Consistent marginals for the spin-(½, 1, ½) Heisenberg chain of linked triangles with rhombic anisotropy

Each cell n ∈ ℤ has spins aₙ, bₙ and cₙ of lengths ½, 1 and ½ (ħ = 1), and

H = Σₙ [aₙ·bₙ + bₙ·cₙ + aₙ·cₙ + 1.5 cₙ·aₙ₊₁ − 0.25 [(bˣₙ)² − (bʸₙ)²]].

Bound the ground-state energy per cell, e, by requiring a cluster's density matrix to look translation invariant.

Gaps and percentages come from the printed, rounded numbers, unless stated otherwise.

On the consecutive sites b₁, c₁, a₂, b₂, c₂, a₃, b₃ (written b₁…b₃), sharing each term equally among its copies gives

K = (1/2) (a₂·b₂ + a₃·b₃ + b₁·c₁ + b₂·c₂) + a₂·c₂ + (3/4) (c₁·a₂ + c₂·a₃) − (1/12) [(bˣ₁)² − (bʸ₁)² + (bˣ₂)² − (bʸ₂)² + (bˣ₃)² − (bʸ₃)²],

whose translates add up to H. The sectors of K begin at −2.1110 for even parity of the number of steps down from all spins up and −2.100 for odd. So e ≥ −2.1110 (bounds are verified and rounded outwards). Averaged over translations, the true state has the same reduced density matrix (marginal) on b₁…b₂ and b₂…b₃, and minimizing ⟨K⟩ under that condition raises the bound to −2.0683. To see what matters, each row below requires one more operator to have the same mean on all its copies in the cluster. Each was picked for its gain and simplicity, from up to 13 tried at that step.

operator | copies' means in the previous optimal density matrix | e ≥ | part of the full gain so far | lost if only this row is dropped (from unrounded values)
aᶻₙbᶻₙ | −0.15, −0.29 | −2.1039 | 17% | 0.2%
bᶻₙaᶻₙ₊₁ | 0.20, 0.08 | −2.0961 | 35% | under 0.1%
(bˣₙ)² | 0.84, 0.78, 0.86 | −2.0906 | 48% | 0.4%
bₙ·cₙ | −0.80, −0.64 | −2.0856 | 59% | 32%
aₙ·bₙ | −0.704, −0.778 | −2.0792 | 74% | 15%
(bˣₙ)² − (bʸₙ)² | 0.337, 0.276, 0.300 | −2.0766 | 81% | 8%
(bᶻₙ)²cʸₙbʸₙ₊₁ | 0.035, 0.060 | −2.07511 | 84% | 3%

The multipliers of these conditions add terms that cancel between translates. Rounded, they give the certificate

K′ = 0.75 a₂·b₂ + 0.25 a₃·b₃ + 0.25 b₁·c₁ + 0.75 b₂·c₂ + a₂·c₂ + 0.75 c₁·a₂ + 0.75 c₂·a₃ − 0.2 [(bˣ₂)² − (bʸ₂)²] − 0.05 [(bˣ₃)² − (bʸ₃)²] + 0.05 aᶻ₂bᶻ₂ − 0.05 aᶻ₃bᶻ₃ − 0.05 (bˣ₂)² + 0.05 (bˣ₃)² − 0.1 (bᶻ₁)²cʸ₁bʸ₂ + 0.1 (bᶻ₂)²cʸ₂bʸ₃.

The multiplier of bᶻₙaᶻₙ₊₁ rounds to zero. The sectors of K′ begin at −2.0764 for even parity and −2.071 for odd. So e ≥ −2.0764. The last row's −2.07511 uses the multipliers before rounding, and the full −2.0683 uses all the conditions, in separate certificates.

Matrix-product states of bond dimension χ give e ≤ −1.995 (χ = 2), −2.040 (χ = 4) and −2.046 (χ = 8 to 32). The best product state found has −1.258, so the correlation energy is about 0.788. The table's three lower bounds impose no condition, equal means for the terms of H, and equal marginals. The gap from the third to −2.046 is given relative to the correlation energy.

best cluster tried of each length | states | no condition | terms of H | marginals | gap | time
a₁…a₂ | 24 | −2.313 | −2.313 | −2.313 | 34% | 0.03 s
a₁…b₂ | 72 | −2.129 | −2.093 | −2.093 | 6.0% | 0.05 s
a₁…c₂ | 144 | −2.310 | −2.093 | −2.092 | 5.8% | 0.2 s
b₁…b₃ | 432 | −2.1110 | −2.077 | −2.0683 | 2.8% | 2 s
c₁…a₄ | 576 | −2.114 | −2.073 | −2.070 | 3.0% | 5 s

Hence −2.0683 ≤ e ≤ −2.046. The lower bound comes from the marginals on b₁…b₃, by a separate certificate that is not printed. On c₁…a₄, operators outside H close 11% of the gap left at −2.073.

uncertified mean (a selection) | optimum on 7 spins | on 8 | trial state
aₙ·bₙ | −0.754 | −0.757 | −0.777
bₙ·cₙ | −0.754 | −0.757 | −0.777
aₙ·cₙ | 0.140 | 0.152 | 0.152
cₙ·aₙ₊₁ | −0.423 | −0.430 | −0.398
(bˣₙ)² − (bʸₙ)² | 0.269 | 0.252 | 0.194
aᶻₙbᶻₙ | −0.252 | −0.254 | −0.258
bᶻₙaᶻₙ₊₁ | 0.118 | 0.127 | 0.108
(bˣₙ)² | 0.788 | 0.777 | 0.757

The optimum has entropy 0.36 bits on b₁…b₃ but 1.87 on b₁…b₂, a drop that no translation-invariant state can have. On c₁…a₄ the drop is 1.8 bits.

With coefficient g on O = (bˣₙ)² − (bʸₙ)², equal marginals within c₁…a₄ and freshly optimized trial states with χ ≤ 16 give:

g | e ≥ | e ≤ | product state | gap | ⟨O⟩ at the optimum | in the trial state
−0.125 | −2.047 | −2.028 | −1.189 | 2.3% | 0.121 | 0.094
−0.25 | −2.070 | −2.046 | −1.258 | 3.0% | 0.252 | 0.194
−0.375 | −2.110 | −2.078 | −1.330 | 4.3% | 0.387 | 0.320
−0.5 | −2.166 | −2.131 | −1.406 | 4.8% | 0.516 | 0.532
−0.75 | −2.322 | −2.302 | −1.570 | 2.7% | 0.712 | 0.765